Exactly solvable pieces for the SU(3) Heisenberg model on the plaquette square lattice, J = (1, 1/3)

SU(3) spins, each with three colours, sit on the infinite plaquette square lattice. Its 2D cell has four sites (A1 to A4), and A2(0,−1) is A2 shifted by (0,−1) cells. Each cell's eight bonds form two symmetry classes:
class 1, J₁ = 1: A1–A2, A1–A4, A2–A3, A3–A4 (making squares)
class 2, J₂ = 1/3: A1–A2(0,−1), A1–A4(−1,0), A2–A3(−1,0), A3–A4(0,1) (making squares)
H = Σ J Pᵢⱼ counts each bond once, and Pᵢⱼ swaps two sites' colours. Bound the ground-state energy per site, e.

Decimal bounds are rounded outwards (lower ones down, upper ones up). Gaps and percentages come from the printed numbers.

Let pₖ be the mean of ⟨P⟩ over class k. The classes have 1 and 1 bonds per site, so e = p₁ + (1/3)p₂. An operator inequality on a small piece, averaged over its symmetry copies, constrains p₁ and p₂ in any state. Minimizing e under such constraints gives a lower bound. A piece's sites are numbered as listed. The sum C of all swaps within a set equals Σ (column − row) over the boxes of its Young diagram, which has at most three rows, and subsets' diagrams combine by the Littlewood–Richardson rule. Diagrams are given by row lengths, in the order of the C terms.

Single bonds allow −1 ≤ p₁, p₂ ≤ 1, so e ≥ −4/3, with the optimum p = (−1, −1).

Stars.
(a) On the three-arm star {A1, A2, A4, A2(0,−1)}, P₁₂+P₁₃+P₁₄ = C(1…4) − C(2…4) has minimum −2, at [2,1,1] [2,1] (C = −2, 0), and next −1, at [3,1] [3] (C = 2, 3). Its bonds 1–2, 1–3 (class 1) and 1–4 (class 2) give 2p₁ + p₂ ≥ −2, which the last optimum's −3 violates.
By p₁ ≥ −1 and (a), e = (1/3)p₁ + (1/3)(2p₁ + p₂) ≥ −1/3 − 2/3 = −1, now at p = (−1, 0).

Complete multipartite pieces.
(b) On the square {A1, A3, A2, A4} (opposite corners first), P₁₃+P₁₄+P₂₃+P₂₄ = C(1…4) − C(3,4) − C(1,2) has minimum −2, at [2,1,1] [2] [1,1] (C = −2, 1, −1) and [2,2] [2] [2] (C = 0, 1, 1), up to swapping like groups of sites, and next 0, for example at [2,1,1] [1,1] [1,1] (C = −2, −1, −1). Its four bonds of class 1 give 4p₁ ≥ −2, which the last optimum's −4 violates.
The new optimum also rests on a piece of an earlier kind.
(c) On the four-arm star {A1, A2, A4, A2(0,−1), A4(−1,0)}, P₁₂+P₁₃+P₁₄+P₁₅ = C(1…5) − C(2…5) has minimum −2, at [2,2,1] [2,2] (C = −2, 0) and [3,1,1] [3,1] (C = 0, 2), and next −1, at [4,1] [4] (C = 5, 6). Its bonds 1–2, 1–3 (class 1) and 1–4, 1–5 (class 2) give 2p₁ + 2p₂ ≥ −2, which the last optimum's −2 just meets.
By (c) and (b), e = (1/6)(2p₁ + 2p₂) + (1/6)(4p₁) ≥ −1/3 − 1/3 = −2/3, now at p = (−1/2, −1/2).

Trial states give upper bounds.
A group of n sites, antisymmetrized in n colours, has P = −1 inside. Between groups of n and m sites with s colours in common, ⟨P⟩ = s/(nm).
Colour {A1, A4} with 1,2, {A2, A3} with 2,3, {A1(0,1), A4(0,1)} with 1,3, {A2(0,1), A3(0,1)} with 1,2, {A1(0,2), A4(0,2)} with 2,3 and {A2(0,2), A3(0,2)} with 1,3, and repeat by (1,1) and (1,−2). Then p₁ = (6 × (−1) + 6 × 1/4)/12 = −3/8 and p₂ = 1/4, so e ≤ −7/24 < −0.2916.
Colour {A1, A2(0,−1)} with 1,2, {A2, A3, A4} with 1,2,3 and {A1(0,1), A3(0,1), A4(0,1)} with 1,2,3, and repeat by (1,1) and (1,−1). Then p₁ = (4 × (−1) + 4 × 1/3)/8 = −1/3 and p₂ = (−1 + 7 × 1/3)/8 = 1/6, so e ≤ −5/18 < −0.2777.
Random colours have e = 4/9, and the first state gains 53/72 on that.

Each row keeps the pieces above it, except in the last column. Gaps run from the exact fractions above to the −7/24 of the first state, relative to that gain.
pieces added | inequalities kept for these pieces (the strongest for each left side) | e ≥ | gap | e ≥ from these and single bonds
single bonds | 4 | −1.3334 | 142% | −1.3334
stars | 5 | −1.0000 | 96% | −1.0000
complete multipartite pieces | 3 | −0.6667 | 51% | −0.6667
The last column also rests on:
  2p₁ + 2p₂ ≥ −2, from equal weights on the square {A1, A3(−1,0), A2, A4(−1,0)} (opposite corners first)
  for complete multipartite pieces, e = (1/6)(4p₁) + (1/6)(2p₁ + 2p₂) ≥ −1/3 − 1/3 = −2/3
Of the inequalities kept in all rows together, four aren't printed above, as no bound in the table needs them.

So −0.6667 ≤ e ≤ −0.2916. The first state leaves slack 7/4 in (c) and 1/2 in (b). Multiplied by 1/6 and 1/6, that is 78% and 22% of the gap of 3/8. With e ≤ −7/24, single bonds and the lettered inequalities force −0.500 ≤ p₁ ≤ 0.042; p₂ ≤ 0.625.

With unweighted pieces alone, the bound depends on the number of colours as follows:
colours | inequalities that decide | e ≥
2 | 2p₁ ≥ −1 (two-arm star); 2p₁ + p₂ ≥ −1 (three-arm star) | −1/2
3 | 2p₁ + 2p₂ ≥ −2 (four-arm star); 4p₁ ≥ −2 (square) | −2/3
4 | p₁ ≥ −1 (bond); 2p₁ + 2p₂ ≥ −3 (four-arm star) | −7/6
5, 6 or 8 | p₁ ≥ −1 (bond); p₂ ≥ −1 (bond) | −4/3